Consistent marginals for the spin-½ XXZ bond-alternating chain with a field along z

Each cell n ∈ ℤ has spins aₙ and bₙ of length ½ (ħ = 1), and

H = Σₙ [aˣₙbˣₙ + aʸₙbʸₙ + 2 (aᶻₙbᶻₙ + bˣₙaˣₙ₊₁ + bʸₙaʸₙ₊₁) + 4 bᶻₙaᶻₙ₊₁ − 0.25 (aᶻₙ + bᶻₙ)].

Bound the ground-state energy per cell, e, by requiring a cluster's density matrix to look translation invariant.

Gaps and percentages come from the printed, rounded numbers, unless stated otherwise.

On the consecutive sites a₁, b₁, a₂, b₂, a₃ (written a₁…a₃), sharing each term equally among its copies gives

K = (1/2) (aˣ₁bˣ₁ + aʸ₁bʸ₁ + aˣ₂bˣ₂ + aʸ₂bʸ₂) + aᶻ₁bᶻ₁ + aᶻ₂bᶻ₂ + bˣ₁aˣ₂ + bʸ₁aʸ₂ + bˣ₂aˣ₃ + bʸ₂aʸ₃ + 2 (bᶻ₁aᶻ₂ + bᶻ₂aᶻ₃) − (1/12) (aᶻ₁ + aᶻ₂ + aᶻ₃) − (1/8) (bᶻ₁ + bᶻ₂),

whose translates add up to H. The lowest sectors of K begin at −2.120 for total Sᶻ = −½ (10 states), −2.17343 for ½ (10) and −0.751 for 3/2 (5). So e ≥ −2.1735 (bounds are verified and rounded outwards). Averaged over translations, the true state has the same reduced density matrix (marginal) on a₁b₁a₂ and a₂b₂a₃, and minimizing ⟨K⟩ under that condition raises the bound to −2.1137. To see what matters, each row below requires one more operator to have the same mean on all its copies in the cluster. Each was picked for its gain and simplicity, from up to 13 tried at that step.

operator | copies' means in the previous optimal density matrix | e ≥ | part of the full gain so far | lost if only this row is dropped (from unrounded values)
aᶻₙ | 0.47, 0.24, 0.10 | −2.1463 | 45% | 46%
bˣₙaˣₙ₊₁ + bʸₙaʸₙ₊₁ | −0.401, −0.470 | −2.1230 | 84% | 13%
bᶻₙaᶻₙ₊₁ | −0.237, −0.246 | −2.1157 | 97% | 12%
aᶻₙbᶻₙ | −0.101, −0.087 | −2.1144 | 99% | 2%

The multipliers of these conditions add terms that cancel between translates. Rounded, they give the certificate

K′ = 0.5 (aˣ₁bˣ₁ + aʸ₁bʸ₁) + 0.5 (aˣ₂bˣ₂ + aʸ₂bʸ₂) + 0.8 aᶻ₁bᶻ₁ + 1.2 aᶻ₂bᶻ₂ + 1.5 (bˣ₁aˣ₂ + bʸ₁aʸ₂) + 0.5 (bˣ₂aˣ₃ + bʸ₂aʸ₃) + 3.5 bᶻ₁aᶻ₂ + 0.5 bᶻ₂aᶻ₃ − 0.15 aᶻ₂ − 0.1 aᶻ₃ − 0.125 bᶻ₁ − 0.125 bᶻ₂.

The lowest sectors of K′ begin at −2.112 for total Sᶻ = −½, −2.1165 for ½ and −1.645 for 3/2. So e ≥ −2.1165. The last row's −2.1144 uses the multipliers before rounding, and the full −2.1137 uses all the conditions, in separate certificates.

Matrix-product states of bond dimension χ give e ≤ −2.062 (χ = 2), −2.0924 (χ = 4) and −2.0926 (χ = 8 to 32). The best product state found has −1.5000, so the correlation energy is about 0.5926. The table's three lower bounds impose no condition, equal means for the terms of H, and equal marginals. The gap from the third to −2.0926 is given relative to the correlation energy.

best cluster tried of each length | states | no condition | terms of H | marginals | gap | time
a₁b₁a₂ | 8 | −2.223 | −2.187 | −2.187 | 16% | 0.03 s
a₁…b₂ | 16 | −2.187 | −2.187 | −2.187 | 16% | 0.05 s
a₁…a₃ | 32 | −2.1735 | −2.114 | −2.1137 | 3.6% | 0.08 s
a₁…b₃ | 64 | −2.167 | −2.1137 | −2.1137 | 3.6% | 0.08 s
a₁…a₄ | 128 | −2.152 | −2.0991 | −2.0990 | 1.1% | 0.1 s
a₁…b₄ | 256 | −2.161 | −2.0991 | −2.0990 | 1.1% | 0.2 s
a₁…a₅ | 512 | −2.140 | −2.0951 | −2.0949 | 0.39% | 3 s

Hence −2.0949 ≤ e ≤ −2.0926. The lower bound comes from the marginals on a₁…a₅, by a separate certificate that is not printed. On a₁…a₅, operators outside H close 8% of the gap left at −2.0951.

uncertified mean | optimum on 5 spins | on 9 | trial state
aˣₙbˣₙ + aʸₙbʸₙ | −0.078 | −0.061 | −0.059
aᶻₙbᶻₙ | −0.092 | −0.074 | −0.070
bˣₙaˣₙ₊₁ + bʸₙaʸₙ₊₁ | −0.441 | −0.454 | −0.458
bᶻₙaᶻₙ₊₁ | −0.242 | −0.244 | −0.245
aᶻₙ | 0.000 | 0.000 | 0.000
bᶻₙ | 0.000 | 0.000 | 0.000

The optimum has entropy 1.00 bits on a₁…a₃ but 1.18 on a₁b₁a₂, a drop that no translation-invariant state can have. On a₁…a₅ the drop is 0.18 bits.